From D towards DQG, one inequality at a time: the cyanomethyl cation (H₂CCN⁺) with C2–N at 1.7 Å, (8e, 8o)

The model geometry is planar C2v, with these bond lengths in Å: C1–C2 1.37; C2–N 1.18; C1–H1, C1–H2 1.10. Angles: C1–C2–N 180°, H1–C1–C2 120°. From there C2–N is set to 1.7 Å, the pieces moving rigidly. H is the Coulomb Hamiltonian of 8 electrons in the 8 natural orbitals of a ¹A₁ CASSCF/def2-SVP solution, with 6 inner orbitals (5 a₁, 1 b₂) kept full. This finite model is defined by its integrals in double precision, and its lower bounds say nothing about the continuum.

Orbitals (C2v labels; main atomic weights):
1 (a₁): N 2s
2 (a₁): σ(C2–N); N 2p 49%, C2 2p 25%
3 (b₂): in-plane π(C2–N); N 2p 64%, C2 2p 35%
4 (b₁): π(C1–C2, C2–N); C2 2p 45%, N 2p 29%
5 (b₁): mixed π; N 2p 69%, C1 2p 21%
6 (b₂): in-plane π*(C2–N); C2 2p 60%, N 2p 36%
7 (a₁): σ*(C2–N); N 2p 50%, C2 2s 25%
8 (b₁): π*(C1–C2); C1 2p 49%, C2 2p 43%

The determinant Φ with occupations |22220000⟩ lies at −130.5409 hartree. E is H's lowest singlet eigenvalue, in millihartree (mEh) from there, and −E will be called the correlation energy. Starting from the D lower bound, how much does each short violated inequality of type Q or G buy?

Energy bounds are rounded outwards (lower ones down, upper ones up). The gaps and percentages that follow come from the printed numbers.

⟨H⟩ is linear in the one- and two-electron density matrices (the moments), so its minimum under conditions that every state obeys is a lower bound, here certified in interval arithmetic. The minimizing moments are called the optimum. With annihilators a, occupations n = a†a and their total N, ⟨B†B⟩ ≥ 0 for any linear combination B of monomials aa (D), a†a† (Q) or a†a (G). The moments are spin-invariant, and obey the sum rules ⟨X(N − 8)⟩ = ⟨XS_z⟩ = 0 for X = 1 or a†a.

Full CI (480 ¹A₁ functions) gives a state Ψ with the leading weights |22220000⟩ 0.721, |22202000⟩ 0.065, |22111100⟩ 0.052, |22020200⟩ 0.044, |21120110⟩ 0.021, |22002200⟩ 0.013 and occupations 1.984, 1.906, 1.762, 1.706, 0.282, 0.237, 0.093, 0.030. Another singlet lies only about 67 mEh higher, so an optimum may resemble a mixture of states more than Ψ. Ψ proves E ≤ −263.7 and is numerically exact, so a lower bound's gap to that is its own slack. D gives E ≥ −4785.9, a gap of 1715% of the correlation energy, and DQG gives E ≥ −302.0 (15%, in 0.1 s). Each step below finds a few monomials that expose a violation in the last optimum, imposes the condition on all their combinations (a small block of its matrix), and minimizes again. Progress is given as a share of the way from D to DQG. Moments are uncertified, and those of the D optimum include the occupations 3.352, 3.465, 0.046, 0.040, 0.044, 0.046, 0.979, 0.028.

Step 1. The optimum violates G on orbitals 1 [N 2s] and 2 [σ(C2–N)]. For B = a†₂↑a₁↑, B†B = n₁↑(1−n₂↑) = n₁↑ − n₁↑n₂↑ has the mean 0.046 in Ψ, but −2.702 in that optimum. Then E ≥ −4361.0, up by 424.9, and 9.5% of the way.

Step 2. The optimum violates G on orbitals 1 [N 2s] and 4 [π(C1–C2, C2–N)]. For B = a†₁↑a₄↓, B†B = (1−n₁↑)n₄↓ = n₄↓ − n₁↑n₄↓ has the mean 0.007 in Ψ, but −2.077 in that optimum. Then E ≥ −4187.4, up by 173.6, and 13% of the way.

Step 3. The optimum violates Q on orbital 1 [N 2s]. For B = a†₁↑a†₁↓, B†B = (1−n₁↑)(1−n₁↓) = 1 − n₁↑ − n₁↓ + n₁↑n₁↓ has the mean 0.006 in Ψ, but −1.778 in that optimum. Then E ≥ −4025.9, up by 161.5, and 17% of the way.

Step 4. The optimum violates G on orbitals 1 [N 2s] and 2 [σ(C2–N)]. Take B₁ = a†₁↑a₁↓ and B₂ = a†₂↑a₁↓.
rounded mean of | Ψ | after step 3
B₁†B₁ = (1−n₁↑)n₁↓ = n₁↓ − n₁↑n₁↓ | 0.002 | −0.346
B₂†B₂ = n₁↓(1−n₂↑) = n₁↓ − n₁↓n₂↑ | 0.046 | −0.378
B₁†B₂ = −n₁↓a†₂↑a₁↑ | 0.002 | −1.334
The last column's −0.378 for B₂ is already impossible, and the cross term makes it worse. For B = B₁ + B₂, ⟨B†B⟩ = −0.346 − 0.378 − 2×1.334 = −3.392, against 0.052 in Ψ. Then E ≥ −3540.1, up by 485.8, and 28% of the way.

Step 5. The optimum violates Q on orbitals 1 [N 2s] and 2 [σ(C2–N)]. Take B₁ = a†₂↑a†₂↓ and B₂ = a†₁↑a†₁↓.
rounded mean of | Ψ | after step 4
B₁†B₁ = (1−n₂↑)(1−n₂↓) = 1 − n₂↑ − n₂↓ + n₂↑n₂↓ | 0.022 | 0.201
B₂†B₂ = (1−n₁↑)(1−n₁↓) = 1 − n₁↑ − n₁↓ + n₁↑n₁↓ | 0.006 | 0.000
B₁†B₂ = a₂↓a₂↑a†₁↑a†₁↓ = a†₁↑a†₁↓a₂↓a₂↑ | 0.006 | −1.035
In the last column B₂ has a mean square of about zero, which by Cauchy–Schwarz leaves no room for such a cross term. For B = B₁ + B₂, ⟨B†B⟩ = 0.201 + 0.000 − 2×1.035 = −1.869, against 0.040 in Ψ. Then E ≥ −3431.3, up by 108.8, and 30% of the way.

Step 6. The optimum violates G on orbitals 1 [N 2s], 2 [σ(C2–N)], 4 [π(C1–C2, C2–N)] and 5 [mixed π]. Take B₁ = a†₄↑a₅↑ and B₂ = a†₂↑a₁↑.
rounded mean of | Ψ | after step 5
B₁†B₁ = (1−n₄↑)n₅↑ = n₅↑ − n₄↑n₅↑ | 0.122 | 0.179
B₂†B₂ = n₁↑(1−n₂↑) = n₁↑ − n₁↑n₂↑ | 0.046 | 0.000
B₁†B₂ = a†₅↑a₄↑a†₂↑a₁↑ = a†₂↑a†₅↑a₄↑a₁↑ | 0.000 | −0.894
In the last column B₂ has a mean square of about zero, which by Cauchy–Schwarz leaves no room for such a cross term. For B = B₁ + B₂, ⟨B†B⟩ = 0.179 + 0.000 − 2×0.894 = −1.609, against 0.168 in Ψ. Then E ≥ −3389.8, up by 41.5, and 31% of the way.

Step 7. The optimum violates G on orbitals 1 [N 2s], 2 [σ(C2–N)], 3 [in-plane π(C2–N)] and 6 [in-plane π*(C2–N)]. Take B₁ = a†₆↓a₂↓ and B₂ = a†₃↑a₁↑.
rounded mean of | Ψ | after step 6
B₁†B₁ = n₂↓(1−n₆↓) = n₂↓ − n₂↓n₆↓ | 0.849 | 0.227
B₂†B₂ = n₁↑(1−n₃↑) = n₁↑ − n₁↑n₃↑ | 0.118 | −0.175
B₁†B₂ = a†₂↓a₆↓a†₃↑a₁↑ = −a†₂↓a†₃↑a₆↓a₁↑ | 0.000 | 0.850
The last column's −0.175 for B₂ is already impossible, and the cross term makes it worse. For B = B₁ − B₂, ⟨B†B⟩ = 0.227 − 0.175 − 2×0.850 = −1.648, against 0.967 in Ψ. Then E ≥ −3381.6, up by 8.2, and 31% of the way.

Step 8. The optimum violates G on orbitals 2 [σ(C2–N)] and 4 [π(C1–C2, C2–N)]. For B = a†₂↑a₄↓, B†B = (1−n₂↑)n₄↓ = n₄↓ − n₂↑n₄↓ has the mean 0.030 in Ψ, but −0.639 in that optimum. Then E ≥ −3364.1, up by 17.5, and 32% of the way.

Step 9. The optimum violates G on orbitals 2 [σ(C2–N)], 4 [π(C1–C2, C2–N)], 5 [mixed π] and 7 [σ*(C2–N)]. Take B₁ = a†₄↓a₅↓ and B₂ = a†₂↑a₇↑.
rounded mean of | Ψ | after step 8
B₁†B₁ = (1−n₄↓)n₅↓ = n₅↓ − n₄↓n₅↓ | 0.122 | 0.000
B₂†B₂ = (1−n₂↑)n₇↑ = n₇↑ − n₂↑n₇↑ | 0.038 | −0.047
B₁†B₂ = a†₅↓a₄↓a†₂↑a₇↑ = −a†₂↑a†₅↓a₇↑a₄↓ | 0.018 | −0.529
The last column's −0.047 for B₂ is already impossible, and the cross term makes it worse. For B = B₁ + B₂, ⟨B†B⟩ = 0.000 − 0.047 − 2×0.529 = −1.105, against 0.196 in Ψ. Then E ≥ −3353.9, up by 10.2, and 32% of the way.

Step 10. The optimum violates G on orbital 2 [σ(C2–N)]. For B = a†₂↑a₂↓, B†B = (1−n₂↑)n₂↓ = n₂↓ − n₂↑n₂↓ has the mean 0.025 in Ψ, but −0.674 in that optimum. Then E ≥ −3339.5, up by 14.4, and 32% of the way.

Some later steps, taken in the same way:
step | type | the block's lowest eigenvalue | E ≥ | of the way | gap over −E
15 | G | −0.42 | −3267.9 | 34% | 1139%
20 | G | −0.44 | −3225.9 | 35% | 1123%
30 | G | −0.27 | −3117.7 | 37% | 1082%
40 | G | −0.31 | −2983.9 | 40% | 1032%

At step 10, withdrawing the block of step 1, 2, 3, 4, 5, 6, 7, 8, 9 or 10 would cost under 0.1, 28.1, under 0.1, 381.1, 85.0, 57.0, 32.9, 38.1, 24.6 or 14.4 mEh. After step 40, the whole matrices still have an eigenvalue of −0.52 in Q and −3.6 in G.